The transverse-field Ising model on a strip of 7 edge-sharing triangles, at Γ = 1

With Pauli matrices on 9 sites, H = C − Γ Σ Xᵢ and C = Σ J ZᵢZⱼ over 15 bonds:
J = 1 on 1–2, 1–3, 2–3, 2–4, 3–4, 3–5, 4–5, 4–6, 5–6, 5–7, 6–7, 6–8, 7–8, 7–9, 8–9
Bound the lowest energy E₀.

Bounds are rounded outwards (lower ones down, upper ones up), and the values g(b) are rounded down before they are summed. Errors come from the printed bounds.

C is least, −7, in 12 configurations, such as {1,4,7,8} down, which frustrates 2–3, 3–5, 5–6, 7–8. So −7 − 9×1 = −16 ≤ E₀ ≤ −9, the energy with every X = 1. Give each site half of its bonds' energy, of size at most ½Σ|J|. Xᵢ anticommutes with that, so E₀ ≥ −2×√(1² + 1²) − 2×√(1² + 1.5²) − 5×√(1² + 2²) ≥ −17.615. That ignores frustration. Sharing out only 0.3C, and bounding the rest by C's minimum, E₀ ≥ −0.7×7 − 2×√(1² + 0.3²) − 2×√(1² + 0.45²) − 5×√(1² + 0.6²) ≥ −15.013.

No off-diagonal element is positive, so E₀ ≥ min Hψ/ψ over configurations, for any ψ > 0 (Barta). Take ψ = r^(C/2) with r = 0.721. If flipping site i raises C by 2bᵢ, then Hψ/ψ = Σ g(bᵢ) with g(b) = −b/2 − 0.721ᵇ, which is at least −2.271 at b = 4, −1.875 at 3, −1.52 at 2, −1.221 at 1, −1 at 0, −0.887 at −1, −0.924 at −2, −1.169 at −3, −1.701 at −4. The worst configuration at each value of C:
C | configurations | down spins of the worst | Hψ/ψ
−7 | 12 | {1,4,7,8} | g(4) + 4g(2) + 2g(1) + 2g(0) ≥ −12.793
−5 | 56 | {1,4,7} | 2g(4) + g(2) + g(1) + 4g(0) + g(−1) ≥ −12.17
−3 | 108 | {2,3,6} | g(4) + 3g(2) + g(1) + g(0) + g(−1) + 2g(−2) ≥ −11.787
−1 | 110 | {1,4,5} | 4g(2) + g(1) + g(0) + 2g(−2) + g(−3) ≥ −11.318
1 | 84 | {1,7,8} | 3g(2) + g(1) + g(0) + g(−1) + 2g(−2) + g(−4) ≥ −11.217
3 | 68 | {1,4} | g(4) + g(2) + g(1) + g(0) + 3g(−2) + g(−3) + g(−4) ≥ −11.654
5 | 36 | {2,3} | 2g(2) + g(1) + g(0) + 2g(−2) + g(−3) + 2g(−4) ≥ −11.68
7 | 16 | {2…8} | 2g(2) + 2g(−1) + 2g(−2) + 3g(−4) ≥ −11.765
9 | 16 | {2} | g(3) + g(0) + 3g(−2) + g(−3) + 3g(−4) ≥ −11.919
11 | 4 | {1} | g(2) + g(−1) + 2g(−2) + g(−3) + 4g(−4) ≥ −12.228
15 | 2 | {} | 2g(−2) + 2g(−3) + 5g(−4) ≥ −12.691
So Barta's bound is E₀ ≥ −12.793.

The eigenvector certifies −11.49877 ≤ E₀ ≤ −11.49876. It has mean X ≈ 0.79, and weight ≈ 0.31 on the 12 minima of C. Optimized Barta and Rayleigh bounds, with sizes counted after symmetry, and errors from that upper end relative to the 2.49876 that it gains below −9:
  log ψ ∝ C (1 parameter): −12.785 (51%) and −11.367 (5.3%)
  a weight per bond (8 parameters): −12.219 (29%) and −11.408 (3.6%)
  + ZᵢZⱼ at distance 2 (14 parameters): −11.780 (11%) and −11.482 (0.67%)
  + all ZᵢZⱼ (20 parameters): −11.692 (7.7%) and −11.4939 (0.19%)
  + any function of each bᵢ (27 parameters): −11.601 (4.1%) and −11.4968 (0.078%)
Minimizing ⟨H⟩ subject only to ⟨O†O⟩ ≥ 0 needs no enumeration. It gives −11.879 (15%; 65 moments) with O spanned by 1 and single Paulis, −11.879 (15%; 151 moments) with bond ZZ too and −11.514 (0.61%; 990 moments, 0.5 s) with all bond strings.

The two simple lower bounds at other fields, each retuned, with wC shared out among the sites and the rest bounded by C's minimum:
Γ | w | anticommutation ≥ | r | Barta ≥ | E₀ ≤
0.25 | 0.1 | −9.03 | 0.52 | −8.05 | −7.60
3 | 0.9 | −31.04 | 0.8662 | −28.89 | −28.03
10 | 1 | −91.32 | 0.9532 | −90.68 | −90.35